A particle in a nonomino with one partition

A · · · ·
B C D · ·
E F G H I

A to I are unit squares. A wall of zero thickness stands between D and G. Bound the lowest eigenvalue λ of the continuum −∇² in the lettered region, with ψ = 0 on its walls. Which shared edges matter most to the lower bound?

Bounds are rounded outwards (lower ones down, upper ones up). Gaps, losses and percentages come from the printed bounds.

Enlarging the region lowers λ, so the enclosing 5×3 box gives λ ≥ π²(1/25 + 1/9) ≥ 1.491. Rounding it into a disc of the same area 9 also lowers it (Faber–Krahn), so λ ≥ 2.4048²π/9 ≥ 2.018. Along a wall-to-wall chord of length ℓ, the kinetic energy is at least π²/ℓ² per unit probability. Summed over the axis-parallel chords through a point, 1/ℓ² is 1/25 + 1/9 = 34/225 in E; 1/9 + 1/9 = 2/9 in B; 1/25 + 1/4 = 29/100 in F; 1/9 + 1/4 = 13/36 in C; 1/25 + 1 = 26/25 in G, H and I; 1/9 + 1 = 10/9 in A and D. So λ ≥ 34π²/225 ≥ 1.491.

The inscribed 2×2 rectangle BCEF gives λ ≤ π²/2 ≤ 4.935. A better trial state mixes the normalized ground states of four rectangles, each extended by zero: u₁ on BCEF (2×2, level 4.935), u₂ on EFGHI (5×1, level 10.27), u₃ on ABE (1×3, level 10.97) and u₄ on BCD (3×1, level 10.97). Where they overlap, (∫uᵢuⱼ, ∫∇uᵢ·∇uⱼ) is (0.273, 0.784) for u₁u₂; (0.486, 1.74) for u₁u₃ and u₁u₄; (0.0624, 0.0931) for u₂u₃; (0.256, 0.563) for u₃u₄. These are rounded to the safe side, and ψ = 10u₁ + u₂ + u₃ + u₄ has ∫ψ² ≥ 128.5368 and ∫|∇ψ|² ≤ 612.3022, so λ ≤ 4.764.

Hersch's method gives each shared edge its own number p, and adds p∫ψ² over that edge to the energy on one side and −p∫ψ² on the other, which changes nothing in total. Each square then separates into intervals with these Robin coefficients at their ends (∞ at walls), and λ is at least the lowest square's level. The table gives each interval's two coefficients and its ground state, with rounded constants and coordinates measured within the square, and adds up the exact levels, each rounded down.

square | x ends: ground state | y ends: ground state | level ≥
A | (∞, ∞): sin(πx) | (−2.4, ∞): sinh(2.36(1−y)) | 9.86 − 5.56 = 4.30
B | (∞, 0): sin(πx/2) | (0.1, 2.4): sin(1.19(1−y) + 0.46) | 2.46 + 1.42 = 3.88
C | (0, 2.4): cos(1.13x) | (0.1, ∞): sin(1.63(1−y)) | 1.27 + 2.66 = 3.93
D | (−2.4, ∞): sinh(2.36(1−x)) | (∞, ∞): sin(πy) | −5.56 + 9.86 = 4.30
E | (∞, −0.3): sin(1.35x) | (∞, −0.1): sin(1.50y) | 1.82 + 2.26 = 4.08
F | (0.3, 2.4): sin(1.30(1−x) + 0.50) | (∞, −0.1): sin(1.50y) | 1.69 + 2.26 = 3.95
G | (−2.4, 2.4): exp(−2.4x) | (∞, ∞): sin(πy) | −5.76 + 9.86 = 4.10
H | (−2.4, 2.4): exp(−2.4x) | (∞, ∞): sin(πy) | −5.76 + 9.86 = 4.10
I | (−2.4, ∞): sinh(2.36(1−x)) | (∞, ∞): sin(πy) | −5.56 + 9.86 = 4.30

Hence λ ≥ 3.88, set by B. Subdividing tightens this. Each row below uses the optimal p on its grid for the lower bound, and Rayleigh–Ritz with piecewise biquadratic functions for the upper one. Graded parts grow as 1:3:5:… from both ends.

parts per side | numbers p | functions | lower | upper | gap/upper | time
1 | 9 | 19 | 3.97 | 4.40 | 9.8% | 8 ms
2 equal | 54 | 109 | 4.04 | 4.31 | 6.3% | 20 ms
4 equal | 252 | 505 | 4.13 | 4.28 | 3.5% | 40 ms
8 equal | 1080 | 2161 | 4.187 | 4.261 | 1.7% | 0.1 s
8 graded | 1080 | 2161 | 4.219 | 4.251 | 0.75% | 0.1 s
16 graded | 4464 | 8929 | 4.2377 | 4.2475 | 0.23% | 0.6 s

The certificate's 3.88 closes 84% of the gap between Faber–Krahn's 2.018 and the upper bound 4.2475.

The undivided squares give 3.970 with optimal p. Here one edge at a time is held at p = 0, a plain Neumann cut, and the others are re-optimized.

edge | size of its best p | λ ≥ | loss
F–G | 2.43 | 3.483 | 0.487
C–D | 2.47 | 3.497 | 0.473
A–B | 2.47 | 3.578 | 0.392
E–F | 0.33 | 3.916 | 0.054
C–F | 0.11 | 3.951 | 0.019
B–E | 0.13 | 3.962 | 0.008
G–H | 2.43 | 3.967 | 0.003
B–C | 0.01 | 3.970 | <0.001
H–I | 2.47 | 3.970 | <0.001